Raising a lower bound a few operators at a time: 4 electrons in 4 orbitals of dihydroxycarbene with its C–O3–H5 angle at 165°

Dihydroxycarbene (CH₂O₂, SMILES O[C]O, with its heavy atoms numbered from the left), with its C–O3–H5 angle set to 165°. Bond lengths in Å: O3–H5 0.99. We keep 4 electrons in 4 localized RHF/def2-SVP orbitals, and freeze the other 20. Filled in the mean field: 1 = σ(O3–H5), 2 = p(O3). Empty: 3 = p(C), 4 = σ*(O3–H5).

Let a_p and b_p remove an up and a down electron from orbital p, and E_pq = a_p†a_q + b_p†b_q. Then H = Σ h_pq E_pq + ½ Σ (pq|rs) (E_pq E_rs − δ_qr E_ps) is defined by these rounded integrals, with h_pq = h_qp and (pq|rs) = (qp|rs) = (rs|pq). Any others are set to zero. That can drop small repulsion integrals, apart from their mean field, which we add to h. With that and the rounding, this H is only a model of the active space. Energies are in millihartree.
h11 = −3140, h22 = −2462, h33 = −1159, h44 = −1742, h14 = −402, h23 = 349
(11|11) = 850, (11|22) = 629, (11|33) = 330, (11|44) = 695, (22|22) = 698, (22|33) = 413, (22|44) = 509, (33|33) = 567, (33|44) = 286, (44|44) = 682
(12|12) = 72, (13|13) = 13, (14|14) = 160, (23|23) = 71, (24|24) = 21, (34|34) = 5
(11|14) = 131, (11|23) = −132, (22|14) = 151, (22|23) = −116, (33|14) = 58, (33|23) = 51, (44|14) = 23, (44|23) = −98
(12|13) = −30, (12|24) = 30, (12|34) = −15, (13|24) = −13, (13|34) = 6, (14|23) = −45, (24|34) = −9

E₀ is the lowest energy of this finite-basis H for 4 electrons with total spin 0. ⟨H⟩ is linear in the moments γ_pq = ⟨E_pq⟩ and Γ(pq|rs) = ⟨E_pq E_rs⟩ − δ_qr γ_ps, the spin-free one- and two-electron reduced density matrices (RDMs). As H is real, we can take the state to be real, with γ_pq = γ_qp and Γ(pq|rs) = Γ(rs|pq) = Γ(qp|sr). Minimizing ⟨H⟩ over all values of the moments that meet a chosen set of necessary conditions is a semidefinite program, and gives a lower bound (the variational 2-RDM method, or bootstrap).

Our operators are the excitations E_pq, the triplet excitations M_pq = √6 b_p†a_q, the singlet pairs S_pq = b_q a_p + b_p a_q, the triplet pairs T_pq = √6 a_q a_p, the hole pairs S† and T†, and c_p = √2 a_p and c†. The square roots only clear fractions. Averaging a state over all directions of its spin leaves γ and Γ unchanged, so we always do so, for trial states too. Then γ and Γ determine the averages of our operators' products. Normal ordering gives
⟨E_pq†E_rs⟩ = δ_pr γ_qs + Γ(qp|rs)
⟨M_pq†M_rs⟩ = 3δ_pr γ_qs − Γ(qp|rs) − 2Γ(qs|rp)
⟨S_pq†S_rs⟩ = Γ(pr|qs) + Γ(ps|qr)
⟨T_pq†T_rs⟩ = Γ(pr|qs) − Γ(ps|qr)
For holes, add 2δ_pq w_rs + 2δ_rs w_pq − δ_ps w_rq − δ_rq w_ps to each Γ(pq|rs), where w = δ − γ.

The N-representability conditions that we impose are:
- Sum rules, two for the number of electrons and one for the total spin: Σ γ_pp = 4, Σ_r Γ(pq|rr) = 3γ_pq and Σ_r Γ(pr|rq) = 0.
- Box bounds: 0 ≤ γ_pp ≤ 2, 0 ≤ Γ(pp|qq) ≤ 4, and any other γ is within ±1 and Γ within ±2.
- ⟨A†A⟩ ≥ 0 for each single operator A above.
- The square O†O has ⟨O†O⟩ ≥ 0 for every real combination O of the operators in a chosen basis, so that their moment matrix ⟨A†B⟩ is positive semidefinite. It has a block for each type of operator, and the constant 1 counts as type E. Complete blocks give the P (S, T), Q (S†, T†) and G (E, M) conditions.

This H is small enough to diagonalize, so we do that first. To make a trial state, we take the main kets of the exact lowest state, and optimize and round their amplitudes. This trial state, which we don't normalize, gives an upper bound. In its kets, pq creates the singlet pair a_p†b_q† + a_q†b_p†, and pp creates a_p†b_p†.
ψ = 500|11 22⟩ − 35|22 44⟩ − 27|11 33⟩ + 11|11 23⟩ + 8|14 23⟩ − 6|11 44⟩ − 5|12 34⟩ − 3|14 22⟩ − 2|14 33⟩ − 2|22 33⟩ + 2|33 44⟩
Its energy is U ≈ −7302.847, and its correlation energy, counted from its first ket, is 18.8. The orbitals hold 1.99, 1.99, 0.01 and 0.01 electrons. By the gap we mean U minus the lower bound, and by a gain or loss a rise or fall of the lower bound. We also solve with complete blocks beforehand, and use that bound and E₀ to judge our progress and decide when to stop.

We start with the operators that act on a single orbital:
Complete blocks: c, c†
Block E: 1, E11, E22, E33, E44
Block M: M11, M22, M33, M44
Block S: S11, S22, S33, S44
Block S†: S11†, S22†, S33†, S44†
The bound is then −9988.

At each step we look for single operators or small groups that would rule out the current minimizer, and shortlist them, mainly by cheap estimates that use ψ. We try each candidate by solving again, and keep the one that raises the bound most per operator. Those that we show or work through are picked afterwards: the winner, and a sample that favours large gains and violations. Choices are made before rounding, and ties or very near ties are broken arbitrarily. Gains, losses and computed bounds follow from the rounded gaps, so a very small gain or loss shows as zero. Moments, matrix entries, weights and other diagnostics are each rounded from unrounded values, so they can disagree in the last digits, or show as zero when small. Numbers are computed in floating point unless they are called proved. Proved bounds are rounded outwards, and the windows between them come from the printed numbers, as do percentages. By the minimizer we mean the optimal moments, taken near their analytic centre if they aren't unique.

The dual solution is a certificate: it writes ⟨H⟩ as the bound plus nonnegative terms, such as weighted squares. A term's slack is its value in ψ, so the slacks add up to the gap and show where the bound, or ψ, falls short. In a tight certificate, an operator's square can therefore have a large weight only if the operator nearly annihilates ψ. A certificate's split into squares isn't unique, so squares that we quote in different places can come from different splits. In tables, O combines the new operators, and perhaps some already in the basis, so that its square has a negative average at the minimizer.

Step 1. The gap is 2685. We try 23 candidates, and show 7.
Slack in each block or other part of the certificate, leaving out any that rounds to zero: box bounds 2661, single operators 2, M 1, S 1, S† 1, c 10, c† 9.
The off-diagonal moments that lower the minimizer's energy most, relative to ψ, are Γ(14|22) = −2 (−0.02 in ψ; coefficient 302 in ⟨H⟩, counting every term with this moment), Γ(11|23) = 2 (0.08 in ψ; coefficient −264 in ⟨H⟩), Γ(11|14) = −1.44 (−0.01 in ψ; coefficient 262 in ⟨H⟩) and Γ(22|23) = 1.46 (0.04 in ψ; coefficient −232 in ⟨H⟩).
add | O | ⟨O†O⟩ | in ψ | gain
E14, E23 | E14 − E23 − E33 | −12 | 0.1 | 1789
M13, M21, M43 | M13 + M21 + M43 | −35 | <0.1 | 433
M14 | M14 − M22 | −12 | <0.1 | 584
M23 | M11 + M23 | −12 | <0.1 | 801
M41 | M22 − 0.9 M41 − 0.9 M44 | −15 | 4.8 | 460
S23 | S23 + S33 | −8.0 | 0.01 | 828
S23† | S11† − S23† | −8.0 | 0.02 | 506
We keep E14 and E23. Since E14 puts an electron into the nearly full σ(O3–H5), it nearly annihilates ψ, and its square averages to only 0.013 there. The new certificate has E14 in the square of E14 + 0.37 E22 − 0.23 E44 − 1.12 + …, with weight 249, and its cross terms with E14 supply 186 of the coefficient 302 of Γ(14|22) in ⟨H⟩.

Step 2. The gap is 896. We try 22 candidates, and show 10.
Slack by part: box bounds 877, single operators 2, E 8, M 1, S 6, S† 2.
Terms with most slack, taking at most one from each block: 90(2 − Γ(14|23)) has 173; 60(2 + Γ(12|42)) has 120; 60(2 − Γ(12|13)) has 120.
Off the diagonal, the energy is lowered most by Γ(14|23) = 2 (0.08 in ψ; coefficient −90 in ⟨H⟩), Γ(12|31) = 2 (−0.04 in ψ; coefficient −60 in ⟨H⟩), Γ(12|24) = −2 (0.01 in ψ; coefficient 60 in ⟨H⟩) and Γ(12|42) = −2 (0.00 in ψ; coefficient 60 in ⟨H⟩).
The minimizer has Γ(14|23) = 2 (0.08 in ψ; coefficient −90 in ⟨H⟩), γ11 = 1.97, γ33 = 0.05, Γ(14|41) = 0.00 and Γ(23|32) = 0.00. For O = E23 − 0.6 E41,
⟨O†O⟩ = [γ33 + Γ(23|32)] + 0.36[γ11 + Γ(14|41)] − 1.2Γ(14|23) = 0.05 + 0.71 − 2.40 = −1.64, against 0.63 in ψ.
Adding E41 would constrain Γ(14|23), whose box-bound term has slack 173. It gains 172.
Other candidates:
add | O | ⟨O†O⟩ | in ψ | gain
E32 | E14 − 0.6 E32 | −1.7 | 0.63 | 177
M12, M24, M34 | M12 − 0.8 M24 + 0.8 M34 | −22 | <0.1 | 283
M14 | M14 − M22 | −8.0 | 0.04 | 100
M23 | M11 + M23 | −7.9 | 0.02 | 93
M32 | M11 + 0.5 M32 | −2.6 | 1.5 | 82
S14 | S14 + S33 | −7.9 | 0.02 | 146
S14† | S14† + S22† | −7.9 | 0.02 | 148
S23† | S11† − S23† | −7.9 | 0.02 | 163
T12†, T24†, T34† | T24† + 0.9 T12† − 0.2 T34† | −3.9 | 0.35 | 108
We keep E32, which moves an electron from p(O3) to p(C).

Step 3. The gap is 719. We try 22 candidates, and show 8.
(a) The minimizer has Γ(12|24) = −2 (0.01 in ψ; coefficient 60 in ⟨H⟩) and Γ(13|24) = 2 (−0.01 in ψ; coefficient −26 in ⟨H⟩). For A = T12†, B = T24† and C = T34†,
⟨A†A⟩ = 6 − 3γ11 − 3γ22 + Γ(11|22) − Γ(12|21) = 0.05
⟨A†B⟩ = 3γ14 + Γ(12|24) − Γ(14|22) = −1.98, ⟨B†B⟩ = 6 − 3γ22 − 3γ44 + Γ(22|44) − Γ(24|42) = 0.00
⟨A†C⟩ = Γ(13|24) − Γ(14|23) = 1.79, ⟨B†C⟩ = −3γ23 + Γ(23|44) − Γ(24|43) = 1.81, ⟨C†C⟩ = 6 − 3γ33 − 3γ44 + Γ(33|44) − Γ(34|43) = 5.91
So O = A + B − 0.4C has ⟨O†O⟩ = −5.8, against 1.2 in ψ.
Adding T12†, T24† and T34† would constrain Γ(24|43), Γ(13|24) and Γ(12|24), whose box-bound terms have slack 84 + 52 + 35 = 171. They gain 148.
(b) The minimizer has Γ(24|34) = 2 (0.00 in ψ; coefficient −18 in ⟨H⟩), Γ(22|33) = 0.01, Γ(23|32) = 0.01 and Γ(44|44) = 0.03. For O = S23 − S44,
⟨O†O⟩ = [Γ(22|33) + Γ(23|32)] + 2Γ(44|44) − 4Γ(24|34) = 0.02 + 0.06 − 8.00 = −7.92, against 0.03 in ψ.
Adding S23 would constrain Γ(12|13) and Γ(24|34), whose box-bound terms have slack 120 + 36 = 156. It gains 153.
(c) The minimizer has Γ(12|13) = 2 (0.00 in ψ; coefficient −60 in ⟨H⟩), γ11 = 1.97, γ22 = 1.98, γ33 = 0.02 and Γ(11|11) = 1.97. For O = S11† − S23†,
⟨O†O⟩ = [4 − 4γ11 + 2Γ(11|11)] + [2 − γ22 − γ33 + Γ(22|33) + Γ(23|32)] − 4Γ(12|13) = 0.06 + 0.02 − 8.00 = −7.92, against 0.02 in ψ.
Adding S23† would constrain Γ(12|13) and Γ(24|34), whose box-bound terms have slack 120 + 36 = 156. It gains 156.
Gains from other candidates: E13, E21 and E24 → 267; M13, M21 and M43 → 293; M14 → 96; M23 → 85; S14† → 145.
We keep S23†, which puts a singlet pair into p(O3) and p(C). Since S23† puts an electron into the nearly full p(O3), it nearly annihilates ψ, and its square averages to only 0.0057 there. The new certificate has S23† in the square of S23† − 0.76 S22† − 0.17 S11† − 0.05 S44† + …, with weight 88, and its cross terms with S23† supply all of the coefficient −60 of Γ(12|13) in ⟨H⟩.

Step 4. The gap is 563. We try 22 candidates, and show 6.
Slack by part: box bounds 548, E 10, M 1, S 1, S† 3.
Terms with most slack: 60(2 + Γ(12|42)) has 120; 42(2 + Γ(24|43)) has 84; 32(2 − Γ(13|34)) has 63.
Off the diagonal, the energy is lowered most by Γ(12|24) = −2 (0.01 in ψ; coefficient 60 in ⟨H⟩), Γ(12|42) = −2 (0.00 in ψ; coefficient 60 in ⟨H⟩) and Γ(12|31) = 1.94 (−0.04 in ψ; coefficient −60 in ⟨H⟩).
The minimizer has Γ(12|31) = 1.94 (−0.04 in ψ; coefficient −60 in ⟨H⟩), γ11 = 1.97, γ33 = 0.01, Γ(11|11) = 1.97, Γ(11|23) = 0.12, Γ(22|33) = 0.00 and Γ(23|32) = 0.00. For O = M11 + M23,
⟨O†O⟩ = [3γ11 − 3Γ(11|11)] + [3γ33 − 2Γ(22|33) − Γ(23|32)] − 2[Γ(11|23) + 2Γ(12|31)] = 0.00 + 0.03 − 8.00 = −7.97, against 0.02 in ψ.
Adding M23 would constrain Γ(24|43), whose box-bound term has slack 84. It gains 85.
Other candidates:
add | O | ⟨O†O⟩ | in ψ | gain
E12, E13, E24 | E12 − E13 + E24 | −12 | <0.1 | 255
M12, M24, M34 | M12 − 0.8 M24 + 0.8 M34 | −22 | <0.1 | 280
M13, M24, M34 | M13 + 0.8 M24 − 0.8 M34 | −22 | <0.1 | 196
S14 | S14 + S33 | −8.0 | 0.02 | 141
S14† | S14† − S23† | −8.0 | 0.01 | 249
We keep S14†, which puts a singlet pair into σ(O3–H5) and σ*(O3–H5).

Step 5. The gap is 314. We try 22 candidates, and show 13.
Terms with most slack: 48(2 − Γ(13|34)) has 96; 42(2 + Γ(24|43)) has 84; 30(2 − Γ(12|34)) has 60.
(a) The minimizer has Γ(12|24) = −1.99 (0.01 in ψ; coefficient 60 in ⟨H⟩) and Γ(12|34) = 2 (0.01 in ψ; coefficient −30 in ⟨H⟩). For A = M14, B = M22, C = M23 and D = M41,
⟨A†A⟩ = 3γ44 − 2Γ(11|44) − Γ(14|41) = 0.07
⟨A†B⟩ = −2Γ(12|24) − Γ(14|22) = 4.01, ⟨B†B⟩ = 3γ22 − 3Γ(22|22) = 0.01
⟨A†C⟩ = −2Γ(12|34) − Γ(14|32) = −3.99, ⟨B†C⟩ = 3γ23 − 3Γ(22|23) = −0.01, ⟨C†C⟩ = 3γ33 − 2Γ(22|33) − Γ(23|32) = 0.01
⟨A†D⟩ = −3Γ(14|14) = 0.67, ⟨B†D⟩ = −2Γ(12|24) − Γ(14|22) = 4.01, ⟨C†D⟩ = −2Γ(13|24) − Γ(14|23) = −4.21, ⟨D†D⟩ = 3γ11 − 2Γ(11|44) − Γ(14|41) = 5.92
So O = A − 0.9B + 0.9C + 0.5D has ⟨O†O⟩ = −20, against 1.9 in ψ.
Adding M14, M23 and M41 would constrain Γ(13|34), Γ(24|43), Γ(12|34) and Γ(13|24), whose box-bound terms have slack 96 + 84 + 60 + 52 = 292. They gain 290, and separately they gain 96, 85 and 83.
(b) The minimizer has Γ(12|34) = 2 (0.01 in ψ; coefficient −30 in ⟨H⟩) and Γ(13|34) = 2 (0.00 in ψ; coefficient 12 in ⟨H⟩). For A = S13†, B = S24† and C = S34†,
⟨A†A⟩ = 2 − γ11 − γ33 + Γ(11|33) + Γ(13|31) = 0.02
⟨A†B⟩ = Γ(12|34) + Γ(14|32) = 1.99, ⟨B†B⟩ = 2 − γ22 − γ44 + Γ(22|44) + Γ(24|42) = 0.01
⟨A†C⟩ = −γ14 + Γ(13|34) + Γ(14|33) = 2.02, ⟨B†C⟩ = −γ23 + Γ(23|44) + Γ(24|43) = −2.06, ⟨C†C⟩ = 2 − γ33 − γ44 + Γ(33|44) + Γ(34|43) = 1.97
So O = A − B − 0.7C has ⟨O†O⟩ = −8.7, against 0.92 in ψ.
Adding S13†, S24† and S34† would constrain Γ(13|34), Γ(24|43) and Γ(12|34), whose box-bound terms have slack 96 + 84 + 60 = 240. They gain 224, though none of them helps alone.
Gains from other candidates: E24, E31 and E34 → 217; M14 → 96; M14, M23 and M32 → 286; M23 → 85; M32 → 79; M41 → 83; S13, S24 and S34 → 240; S24 and S34 → 84; S12†, S13† and S24† → 240; T14 and T23 → 8; T13† and T24† → 59.
We keep M14, M23 and M41. The new certificate has M41 in the square of M22 + 0.72 M23 − 0.64 M14 + 0.12 M41 + …, with weight 73, and its cross terms with M41 supply all of the coefficient −26 of Γ(13|24) in ⟨H⟩.

Step 6. The gap is 23.65. We try 19 candidates, and show 7.
The minimizer has Γ(13|42) = −2.00 (0.00 in ψ; coefficient −26 in ⟨H⟩), Γ(12|43) = 2 (0.00 in ψ; coefficient −30 in ⟨H⟩), Γ(11|44) = 0.00, Γ(14|41) = 0.00, Γ(22|33) = 0.00 and Γ(23|32) = 0.00. For O = T14 − T23,
⟨O†O⟩ = [Γ(11|44) − Γ(14|41)] + [Γ(22|33) − Γ(23|32)] − 2[Γ(12|43) − Γ(13|42)] = 0.00 + 0.00 − 8.00 = −8.00, against less than 0.01 in ψ.
Adding T14 and T23 gains 8.00.
Other candidates:
add | O | ⟨O†O⟩ | in ψ | gain
E13, E24 | E13 + E24 | −4.0 | <0.01 | 8.00
E21, E43 | E21 − E43 | −4.0 | 0.02 | 7.95
E41 | E14 − 0.9 E23 − 0.2 E32 + 0.2 E41 | −0.068 | 0.045 | 9.19
M13, M24 | M13 + M24 | −4.0 | <0.01 | 8.01
M32 | M14 − M23 + 0.2 M32 − 0.2 M41 | −0.12 | 0.20 | 3.54
T14†, T23† | T14† − T23† | −8.0 | <0.01 | 8.00
We keep E41, which moves an electron from σ(O3–H5) to σ*(O3–H5). To see why E14 and E41 go together, note that E14|22 44⟩ = E41|11 22⟩. These kets have amplitudes −35 and 500 in ψ, so they cancel in E14 + 0.07 E41. Its square averages to 0.0037 in ψ, against 0.013 for E14 alone. The new certificate has E41 in the square of E14 + 0.4 E11 + 0.08 E41 − 1.05 + …, with weight 498, and its cross terms with E41 supply 81 of the coefficient 160 of Γ(14|14) in ⟨H⟩.

Step 7. The gap is 14.46. We try 14 candidates, and show 9.
The minimizer has Γ(13|43) = −0.070 (0.00 in ψ; coefficient 12 in ⟨H⟩), Γ(11|44) = 0.00, Γ(14|41) = 0.00 and Γ(33|33) = 0.01. For O = S14 + 0.9 S33,
⟨O†O⟩ = [Γ(11|44) + Γ(14|41)] + 1.62Γ(33|33) + 3.6Γ(13|43) = 0.00 + 0.02 − 0.25 = −0.23, against 0.013 in ψ.
Adding S14 gains 0.39.
Other candidates:
add | O | ⟨O†O⟩ | in ψ | gain
E12, E34 | E12 − E34 | −4.0 | 0.02 | 7.96
E13, E24 | E13 + E24 | −4.0 | <0.01 | 7.99
E21, E43 | E21 − E43 | −4.0 | 0.02 | 7.94
M13, M24 | M13 + M24 | −4.0 | <0.01 | 8.02
M21, M43 | M21 − M43 | −3.9 | 0.05 | 7.78
S23 | S23 − 0.9 S44 | −0.23 | 0.024 | 0.90
T14, T23 | T14 − T23 | −8.0 | <0.01 | 8.00
T14†, T23† | T14† − T23† | −8.0 | <0.01 | 8.00
We keep M13 and M24.

If a square averages to −v at the minimizer, forcing it up to zero should raise the bound by about kv²/2, where k is its stiffness. A new operator often gains more than that, since it allows other squares too. One extra solve gives the stiffness of every square: 1/k = gᵀ(∇²Φ)⁻¹g, where g is the gradient of that average with respect to the independent moments, and Φ = −μ Σ log det is the interior-point solver's barrier, summed over the blocks and scalar inequalities, at the central path's point with μ = gap/200. These estimates can be a poor guide, so we leave them out at steps where box bounds account for much of the gap, and out of a step's table, or its set of worked examples, if that has an estimate far above the gap.

Step 8. The gap is 6.44. We try 19 candidates, and show 9.
Terms with most slack: the square of M23 + 0.37 M22 − 0.12 M44 + 0.07 M41 + … with weight 90 has 3.6; the square of S23† − 0.48 S22† − 0.41 S11† − 0.37 S14† + … with weight 77 has 0.9.
(a) The minimizer has Γ(12|42) = 0.005 (0.000 in ψ; coefficient 60 in ⟨H⟩) and Γ(22|44) = 0.0244 (0.0216 in ψ). For A = M24 and B = M12,
⟨A†A⟩ = 3γ44 − 2Γ(22|44) − Γ(24|42) = 0.0016
⟨A†B⟩ = −3Γ(12|42) = −0.0161, ⟨B†B⟩ = 3γ22 − 2Γ(11|22) − Γ(12|21) = 0.037
So O = A + 0.4B has ⟨O†O⟩ = −0.0054, against 0.010 in ψ.
Adding M12 would give the enlarged matrix the lowest eigenvalue −0.0058, whose eigenvector's square has stiffness 2200, which suggests a gain of 0.04. It gains 0.10.
(b) The minimizer has Γ(13|24) = 0.19 (−0.01 in ψ; coefficient −26 in ⟨H⟩). For A = M14, B = M23, C = M32 and D = M41,
⟨A†A⟩ = 3γ44 − 2Γ(11|44) − Γ(14|41) = 0.030
⟨A†B⟩ = −2Γ(12|34) − Γ(14|32) = −0.034, ⟨B†B⟩ = 3γ33 − 2Γ(22|33) − Γ(23|32) = 0.039
⟨A†C⟩ = −2Γ(13|24) − Γ(14|23) = −0.47, ⟨B†C⟩ = −3Γ(23|23) = 0.48, ⟨C†C⟩ = 3γ22 − 2Γ(22|33) − Γ(23|32) = 5.94
⟨A†D⟩ = −3Γ(14|14) = 0.42, ⟨B†D⟩ = −2Γ(13|24) − Γ(14|23) = −0.47, ⟨C†D⟩ = −2Γ(12|34) − Γ(14|32) = −0.03, ⟨D†D⟩ = 3γ11 − 2Γ(11|44) − Γ(14|41) = 5.95
So O = A − B + 0.2C − 0.1D has ⟨O†O⟩ = −0.12, against 0.11 in ψ.
Adding M32 would give eigenvalue −0.072 and stiffness 930, so we expect 2.4. It gains 3.69.
(c) The minimizer has Γ(24|34) = 0.070 (0.00 in ψ; coefficient −18 in ⟨H⟩), γ33 = 0.02, γ44 = 0.01, Γ(22|44) = 0.02, Γ(24|42) = −0.01, Γ(33|44) = 0.00 and Γ(34|43) = 0.00. For O = M24 + 0.9 M43,
⟨O†O⟩ = [3γ44 − 2Γ(22|44) − Γ(24|42)] + 0.81[3γ33 − 2Γ(33|44) − Γ(34|43)] − 5.4Γ(24|34) = 0.00 + 0.05 − 0.38 = −0.33, against 0.026 in ψ.
Adding M43 would give eigenvalue −0.19 and stiffness 120, so we expect 2.2. It gains 0.85.
Gains from other candidates: E24, E31 and E43 → 1.48; E24 and E43 → 0.81; M34 → 0.35; S14 → 0.37; S23 → 0.88; S12† and S34† → 3.56.
We keep M32, which moves an electron from p(O3) to p(C) and flips its spin. Note that M23|11 33⟩ = −M32|11 22⟩. These kets have amplitudes −27 and 500 in ψ, so they cancel in M23 − 0.054 M32. Its square averages to 0.00082 in ψ, against 0.018 for M23 alone. The new certificate has M32 in the square of M23 − 0.83 M14 − 0.14 M44 − 0.08 M32 + …, with weight 62, and its cross terms with M32 supply 30 of the coefficient 71 of Γ(23|23) in ⟨H⟩.

Step 9. The gap is 2.749. We try 16 candidates.
Terms with most slack: the square of S23† − 0.88 S22† + 0.37 S14† + 0.16 S11† + … with weight 59 has 0.6; the square of M14 − 0.61 M22 − 0.47 M33 + 0.27 M23 + … with weight 134 has 0.5; the square of E11 + 0.93 E44 − 0.57 E23 − 2.3 + … with weight 310 has 0.22.
As a check, we then solve for each operator not yet in block M, with these gains: M12 → 0.009; M21 → 0.014; M31 → 0.182; M34 → 0.276; M42 → 0.247; M43 → 0.354.
And for each not yet in block S: S12 → 0.000; S13 → 0.000; S14 → 0.289; S23 → 0.347; S24 → 0.000; S34 → 0.000.
The best of these is also the best of our candidates. We keep M43, which moves an electron from p(C) to σ*(O3–H5) and flips its spin.

Step 10. The gap is 2.395. We try 19 candidates, and show 8.
Slack by part: single operators 0.19, E 0.29, M 1.17, S 0.20, S† 0.55.
(a) The minimizer has Γ(12|34) = 0.019 (0.009 in ψ; coefficient −30 in ⟨H⟩), γ22 = 1.989, γ33 = 0.011, Γ(12|21) = −1.978 and Γ(34|43) = −0.002. For O = E43 − 0.9 E12,
⟨O†O⟩ = [γ33 + Γ(34|43)] + 0.81[γ22 + Γ(12|21)] − 1.8Γ(12|34) = 0.0090 + 0.0089 − 0.0342 = −0.0163, against 0.0030 in ψ.
Adding E12 and E43 would give eigenvalue −0.010 and stiffness 11000, so we expect 0.55. They gain 0.780, though neither helps alone.
(b) The minimizer has Γ(13|43) = −0.021 (0.000 in ψ; coefficient 12 in ⟨H⟩), γ44 = 0.013, Γ(11|33) = 0.019, Γ(13|31) = −0.008 and Γ(33|44) = 0.002. For O = M13 − 0.8 M34,
⟨O†O⟩ = [3γ33 − 2Γ(11|33) − Γ(13|31)] + 0.64[3γ44 − 2Γ(33|44) − Γ(34|43)] + 4.8Γ(13|43) = 0.003 + 0.024 − 0.101 = −0.074, against 0.024 in ψ.
Adding M34 would give eigenvalue −0.047 and stiffness 27, so we expect 0.030. It gains 0.050. The new minimizer satisfies this square mainly by moving Γ(13|43) from −0.021 to −0.003.
Gains from other candidates: E13 and E34 → 0.038; E21 and E34 → 0.719; M42 → 0.238; S14 → 0.076; S12† and S34† → 0.770; T14 and T23 → 0.013.
We keep E12 and E43.

Step 11. The gap is 1.615. We try 22 candidates, and show 7.
Terms with most slack: the square of S14† + 0.93 S11† + 0.24 S22† − 0.18 S23† + … with weight 64 has 0.49; the square of E43 − 0.94 E12 with weight 91 has 0.29; the square of M13 + 0.18 M43 − 0.06 M24 with weight 35 has 0.13.
add | lowest eigenvector of the enlarged matrix | eigenvalue −v | eigenvector's square in ψ | k | kv²/2 | gain
E13, E34 | 0.7 E13 + 0.7 E34 + 0.06 E12 − 0.05 E43 | −0.048 | 0.0056 | 520 | 0.60 | 0.333
E21 | 0.7 E43 − 0.6 E12 + 0.4 E21 | −0.0029 | 0.0026 | 17000 | 0.071 | 0.145
M34 | 0.7 M13 − 0.7 M34 − 0.03 M43 + … | −0.14 | 0.016 | 58 | 0.57 | 0.245
M42 | 0.7 M24 − 0.7 M13 + 0.3 M43 − 0.04 M42 | −0.010 | 0.0055 | 2600 | 0.13 | 0.159
S14 | 0.7 S33 + 0.7 S14 + 0.04 S22 + … | −0.11 | 0.002 | 130 | 0.79 | 0.286
S23 | 0.8 S44 − 0.6 S23 − 0.1 S33 + 0.05 S11 + … | −0.0080 | 0.0019 | 3200 | 0.10 | 0.063
S12†, S34† | S12† − 0.05 S34† | −0.0034 | 0.00026 | 41000 | 0.24 | 0.215
We keep S14, which takes a singlet pair from σ(O3–H5) and σ*(O3–H5).

Steps 12 to 16, showing only what we keep:
step | gap | add | O | ⟨O†O⟩ | in ψ | gain
12 | 1.329 | M42 | M13 − 0.7 M24 + 0.05 M42 | −0.012 | 0.0047 | 0.143
13 | 1.186 | E24, E42 | E24 − 0.7 E43 + 0.6 E12 + 0.04 E42 | −0.0052 | 0.0019 | 0.217
14 | 0.969 | M31 | M13 − 0.9 M24 − 0.04 M31 + 0.04 M42 | −0.0091 | 0.0013 | 0.068
15 | 0.901 | S23 | S33 + 0.4 S23 − 0.2 S44 + 0.05 S22 | −0.00059 | 0.00074 | 0.030
16 | 0.871 | E13, E21, E34 | E13 + 0.9 E24 − 0.6 E21 + 0.4 E34 | −0.0019 | 0.0013 | 0.122

With 24 operators added, the bound is −7303.596 and the gap is 0.749. We stop here to keep the program small.

To judge what completing one block would gain, we can add up kv²/2 over the negative eigenvectors that it would have at the last minimizer:
block | lowest eigenvalue | Σ kv²/2 | gain
E | −0.000053 | 0.001 | 0.003
M | −0.00022 | 0.005 | 0.008
S | 0 | 0 | 0.000
S† | 0 | 0 | 0.000
T | −0.0026 | 0.33 | 0.247
T† | −0.0026 | 0.33 | 0.247
Completing every block, which gives all of P, Q and G, would leave a gap of 0.412. Adding the T1 and T2 conditions as well, ⟨O†O + OO†⟩ ≥ 0 for every cubic O, would leave 0.031.

Call an orbital full if it holds over 1.5 electrons in ψ, empty if under 0.5, and otherwise half-full. This is what the bound loses when a whole class of operators is taken out of the basis, leaving aside the constant and any linear operators:
block | takes electrons from | puts them into | operators | loss
E | full | full | 4 | 1.383
E | empty | full | 4 | 28.22
E | full | empty | 3 | 22.11
E | empty | empty | 4 | 1.335
M | full | full | 2 | 0.018
M | empty | full | 4 | 3.77
M | full | empty | 4 | 3.63
M | empty | empty | 3 | 0.027
S | full, full | – | 2 | 0.693
S | empty, full | – | 2 | 0.058
S | empty, empty | – | 2 | 0.773
S† | – | full, full | 2 | 0.560
S† | – | empty, full | 2 | 0.009
S† | – | empty, empty | 2 | 0.459

Every eigenstate is also stationary, with ⟨[H, E_pq]⟩ = 0, which is linear in the same moments.
This is what the most violated of these conditions would have gained at step 8, where the gap was 6.44 and our choice gained 3.69:
condition | value at the minimizer | gain
⟨[H, E14]⟩ = 0 | −0.56 | 0.00
⟨[H, E23]⟩ = 0 | 24 | 0.51
Imposing them for all p and q gains 0.52 at that step, 0.000 with the final basis, and 0.000 with complete blocks.

The sum-of-squares certificate for the conditions that we chose, rounded to rational numbers and verified in exact arithmetic, proves E₀ ≥ −7303.597. These are some of its main squares:
weight | operator | slack
539 | E14 − 0.16 E23 + 0.12 E22 − 0.45 + … | 0.06
160 | E23 − 0.87 E11 − 0.77 E44 + 1.82 + … | 0.10
126 | S44 + 0.11 S33 − 0.1 S14 + 0.07 S11 + … | 0.01
106 | E43 − 0.87 E12 − 0.25 E34 + 0.23 E21 + … | 0.20
89 | S33 + 0.29 S23 + 0.05 S22 + … | 0.03
64 | M14 − 0.67 M23 − 0.52 M22 + 0.28 M44 + … | 0.07
The sum E11 + E44 counts the electrons in σ(O3–H5) and σ*(O3–H5) together, and that number fluctuates much less than its parts: its variance is 0.00063 in ψ, against 0.022 for E11 alone.

With the trial state, we have proved −7303.597 ≤ E₀ ≤ −7302.847, a window of 0.750, or 4.0% of ψ's correlation energy. Our earlier diagonalization gave E₀ ≈ −7302.878, so the lower bound is off by 0.719 and the upper by 0.031.